Weighted clusters for the transverse-field Ising ferromagnet on the bond-decorated kagome lattice, h = 1.2

Spins 1/2 with Pauli matrices X, Y, Z sit on the infinite kagome lattice with an extra site on every bond. Its 2D cell has nine sites (A1 to A3, B1 to B6), and B2(0,−1) is B2 shifted by (0,−1) cells. Each cell's twelve bonds are equivalent, with J = −1: A1–B1, A1–B2, A1–B4, A1–B5, A2–B1, A2–B2(0,−1), A2–B3, A2–B6(−1,0), A3–B3, A3–B4, A3–B5(1,−1), A3–B6.
H = Σ J ZᵢZⱼ − h Σ Xᵢ counts each bond once, with h = 1.2. Bound the ground-state energy per site, e.

Bounds are rounded outwards (lower ones down, upper ones up). Gaps and percentages come from the printed numbers.

Let z be the mean of ⟨ZZ⟩ over the bonds and x(A), x(B) those of ⟨X⟩ over each letter's sites. Then e = −(4/3)z − 0.4 x(A) − 0.8 x(B). A site's X term anticommutes with its half of its bonds, of norm 2 at an A site and 1 at a B site. Their squares add, so e ≥ −(1/3)√(1.2² + 2²) − (2/3)√(1.2² + 1²) ≥ −1.8189.

Any state bounds e from above. These repeat a unit along the given cell vectors, perhaps with commuting or disjoint gates on top, so that interval arithmetic can evaluate them on the infinite lattice.
optimized unit | repeated by | e ≤
nine unentangled spins | (1,0) (0,1) | −1.6233
nine spins with 12 commuting gates exp(−iθSᶻSᶻ), one a bond, in local axes | (1,0) (0,1) | −1.6291
one 16-site and one 11-site cluster | (1,0) (1,−3) | −1.6281
one 16-site and one 11-site cluster joined by six 4-site and one 3-site gate | (1,1) (1,−2) | −1.6298

For Anderson's cluster bound, spread one cell's total couplings, −12 for z, −3.6 for x(A) and −7.2 for x(B), over the matching terms in a cluster, to make an operator W. Averaged over its symmetry copies, ⟨W⟩ = 9e in the ground state, so e ≥ λ/9 for its lowest eigenvalue λ. The weights can be tuned, and other terms added with weights that cancel over equivalent places, since neither changes that average. These are six of 50 clusters tried with tuned weights, each the best trade-off of bound and simplicity in its size range, except II, picked as a weaker contrast:
I, a bond with two of its four neighbours and one further site: A1, B1, B4, A2, A3
II, A1 with its four neighbours: A1, B1, B2, B4, B5
III, a bond with its four neighbours and one further site: A1, B1, B4, B5, A2, B2, A3
IV, A1 with its four neighbours and four further sites: A1, B1, B2, B4, B5, A2, A3, A2(0,1), A3(−1,1)
V, A1 with its four neighbours and six further sites: A1, B1, B2, B4, B5, A2, A3, A2(0,1), A3(−1,1), B3, B6(−1,1)
VI, a hexagon with its six neighbours: A1, B1, A2, B3, A3, B4, B2, B5, B6, B2(0,−1), B6(−1,0), B5(1,−1)

The table has certified lower bounds on e, with the number of free weights in brackets. The gap is from a row's best bound to the best trial state's energy, relative to that energy's magnitude, 1.6298.
cluster | sites | bonds | equal weights | tuned weights | added pair terms | added three-site terms | gap | seconds
I | 5 | 4 | −1.6681 | −1.6535 (2) | −1.6497 (7) | −1.6490 (18) | 1.2% | 0.1
II | 5 | 4 | −1.6597 | none free | none free | none free | 1.8% | <0.1
III | 7 | 6 | −1.6881 | −1.6377 (4) | −1.6350 (14) | −1.6347 (41) | 0.30% | 0.5
IV | 9 | 8 | −1.6668 | −1.6331 (2) | −1.6319 (7) | −1.6318 (18) | 0.12% | 0.5
V | 11 | 12 | −1.6423 | −1.6323 (4) | −1.6311 (17) | −1.6310 (63) | 0.074% | 5
VI | 12 | 12 | −1.6505 | −1.6320 (2) | −1.6309 (7) | not run | 0.067% | 4
On VI, tuned weights close 89% of the gap from −1.6505 and added pair terms 5.3%.

Number the sites of IV from 1 to 9. Each row's terms share its weight evenly.
for | terms | equal weight | mean in a ground state of that W | tuned weight
z | 1–2, 1–3, 1–4, 1–5 | −6 | 0.766 | −9
z | 2–6, 3–8, 4–7, 5–9 | −6 | 0.706 | −3
x(A) | 1 | −0.72 | 0.224 | −2.7
x(A) | 6, 7, 8, 9 | −2.88 | 0.604 | −0.9
x(B) | 2, 3, 4, 5 | −7.2 | 0.593 | −7.2
Equal weights let x(A) be 0.224 on site 1 but 0.604 on the equivalent site 6. Tuning gives these two terms the weights −2.7 and −0.23, and both means become 0.390 in a mixture of the tuned W's lowest states. With these rounded weights, interval Cholesky factorization proves W ≥ −14.6983, so e ≥ −1.6332. The table's −1.6331 comes from a separate certificate, with the weights tuned to seven decimals.

That optimum still tells apart operators that the lattice makes equivalent. Added terms equalize the set below, the best of up to four tried, using one of the five further free weights.
added terms | mean beforehand | weight
Z₁Z₆, Z₁Z₇, Z₁Z₈, Z₁Z₉ | 0.832 | −0.9
Z₆Z₇, Z₈Z₉ | 0.849 | 0.9
The five earlier weights are now −9.4, −2.6, −3.2, −0.4, −7.2. With this rounding, W ≥ −14.6912, so e ≥ −1.6324, a gain of 0.0008. The table's −1.6319 comes from a separate certificate, with all seven free weights tuned to seven decimals.

The best lower bound is the table's entry for VI with added pair terms, whose certificate isn't printed. So −1.6309 ≤ e ≤ −1.6298. Quantum Monte Carlo on 900 sites at temperature 1/10 gives an uncertified −1.6299 ± 0.0004.

Retuning cluster V, without added terms, at other values of h gives these bounds, beside its uncertified means:
h | e ≥ | z | x(A) | x(B)
0.45 | −1.3755 | 0.97 | 0.12 | 0.22
0.7 | −1.4350 | 0.92 | 0.19 | 0.34
0.95 | −1.5202 | 0.86 | 0.28 | 0.45
1.45 | −1.7746 | 0.64 | 0.53 | 0.69
1.7 | −1.9498 | 0.49 | 0.69 | 0.80
2.2 | −2.3707 | 0.30 | 0.86 | 0.92
Used as a trial state at another h, the original ground state has energy e + (−(1/3)x(A) − (2/3)x(B))(h − 1.2), which can't be below that row's bound. Since e ≤ −1.6298, h = 1.45 gives (1/3)x(A) + (2/3)x(B) ≤ (−1.7746 + 1.6298)/(−0.25) ≤ 0.580 and h = 0.95 gives (1/3)x(A) + (2/3)x(B) ≥ (−1.5202 + 1.6298)/0.25 ≥ 0.438.